Cutting m-xylylene into fragments: lower bounds in the Hubbard model

The molecule is C₈H₈, with the SMILES [CH2]c1cccc([CH2])c1. Its eight carbons, numbered in that order, have one π orbital each, and the eight bonds are 1–2–…–7, 2–8 and 6–8. The Hamiltonian is H = −t Σ hᵢⱼ + U Σ nᵢ↑nᵢ↓, where hᵢⱼ = Σσ (c†ᵢσ cⱼσ + h.c.) hops along a bond. Here t = 1 and U = 12, so energies are in units of t.

We bound E₀, the lowest energy of this finite lattice model with eight π electrons, using interacting pieces of at most six atoms.

Bounds are rounded outwards (lower ones down, upper ones up). Gaps and percentages come from the printed numbers.

From above, the best determinant found, with Sᶻ = 1, gives −1.321 and a Lanczos vector of spin 1 over 4900 determinants gives E₀ ≤ −1.728, with a hopping energy of −3.37. For a lower bound, put xᵢ = nᵢ − 1 and qᵢ = xᵢ²/2. Since Σxᵢ = 0, the on-site terms equal 12Σqᵢ. If H is cut into pieces, E₀ is at least the sum of their lowest eigenvalues, each taken over all electron numbers N and spins S (Anderson's bound).

Start with the stars (an atom and its neighbours). A piece that lies inside a larger one is dropped. Each term is shared equally among those of the six pieces that contain it. Like pieces share a row.

piece | how many | N, S | energy ≥
−h₁₂ − (1/2)(h₂₃ + h₂₈) + 12q₁ + 4(q₂ + q₃ + q₈) | 2 | 4, 1 | −0.6486
−(1/2)(h₂₃ + h₃₄) + 4(q₂ + q₃ + q₄) | 4 | 3, 1/2 | −0.3539

So E₀ ≥ −2×0.6486 − 4×0.3539 = −2.7128. The pieces' ground states disagree: ⟨h₂₃⟩ is 0.46 in {1, 2, 3, 8} but 0.67 in {2, 3, 4} (the symmetry-averaged trial state has 0.37), and ⟨q₂⟩ is 0.020 in {2, 3, 4} but 0.047 in {1, 2, 3, 8} (the trial state has 0.025). Moving a little of a term to the piece where it contributes the higher energy raises the sum.

The next table tunes the shares, then adds a free-electron piece that spans the whole graph (its minimum is −Σ|one-electron levels|), and then lets overlapping pieces trade terms Sᵢ·Sⱼ, xᵢxⱼ and longer hops that cancel in the sum. A linking piece is a bond that those rings miss, with its neighbours if that makes at most six.

pieces | how many | atoms in each | equal | tuned | free piece | trades | gap/hopping energy | seconds
bonds | 8 | 2 | −4.962 | −4.845 | −4.845 | −4.845 | 92% | 0.7
stars | 6 | 3–4 | −2.713 | −2.040 | −2.040 | −1.979 | 7.4% | 1.1
connected triples | 10 | 3 | −2.980 | −2.428 | −2.428 | −2.387 | 20% | 1.9
hexagons with linking pieces | 3 | 4–6 | −2.240 | −1.909 | −1.909 | −1.825 | 2.9% | 4.2
connected sets of four | 12 | 4 | −2.821 | −1.964 | −1.964 | −1.872 | 4.3% | 4.9
bonds with all their neighbours | 6 | 4–5 | −2.502 | −1.863 | −1.863 | −1.817 | 2.6% | 2.5

For the bonds with all their neighbours, the three steps remove 83%, 0% and 6% of the equal shares' gap.

Here is a whole certificate on the bonds with all their neighbours, with the shares from the column “trades” rounded. One piece is left with no terms. Copies are images under the symmetry (1↔7, 2↔6, 3↔5). A piece's slack is its mean in the symmetry-averaged trial state less its bound.

piece | copies | N, S | energy ≥ | slack
−0.51h₁₂ − 0.49h₂₃ − 0.26h₂₈ − 0.28h₃₄ + 6q₁ + 6.03q₂ + 5.9q₃ + 0.22q₈ − 0.01x₁x₂ + 0.43x₁x₃ − 0.44x₁x₈ + 0.29x₂x₃ + 0.05x₂x₄ + 0.11x₂x₈ − 0.36x₃x₄ + 0.03x₃x₈ + 0.09S₁·S₂ − 0.04S₁·S₃ + 0.12(S₁·S₈ + S₂·S₄) + 0.14S₂·S₃ + 0.17S₂·S₈ − 0.02S₃·S₄ − 0.01S₃·S₈ | 2 | 5, 1/2 | −0.456 | 0.016
−0.49h₁₂ − 0.24h₂₃ − 0.46h₂₈ − 0.28h₆₈ + 6q₁ + 5.97q₂ + 0.12q₃ + 0.01q₆ + 5.78q₈ + 0.01x₁x₂ − 0.43x₁x₃ + 0.44x₁x₈ + 0.13x₂x₃ + 0.39x₂x₈ − 0.07x₃x₆ − 0.03x₃x₈ − 0.5x₆x₈ − 0.09(S₁·S₂ + S₆·S₈) + 0.04S₁·S₃ − 0.12S₁·S₈ − 0.01S₂·S₃ − 0.08S₂·S₈ + 0.01S₃·S₈ | 2 | 3, 1/2 or 7, 1/2 | −0.233 | 0.013
−0.27h₂₃ − 0.46h₃₄ − 0.26h₄₅ − 0.01q₂ + 5.6q₃ + 6q₄ + 0.38q₅ − 0.42x₂x₃ − 0.05x₂x₄ + 0.07x₂x₅ + 0.28x₃x₄ + 0.08x₄x₅ − 0.13S₂·S₃ − 0.12S₂·S₄ − 0.04S₃·S₄ + 0.06S₄·S₅ | 2 | 4, 0 | −0.224 | 0.020

So E₀ ≥ −2×0.456 − 2×0.233 − 2×0.224 = −1.826. The slacks of all copies add up to 0.098, which is this certificate's gap, and 41% of that lies in the piece on {2, 3, 4, 5} and its image. The best entry in the table of all the cuts gives −1.817 ≤ E₀ ≤ −1.728.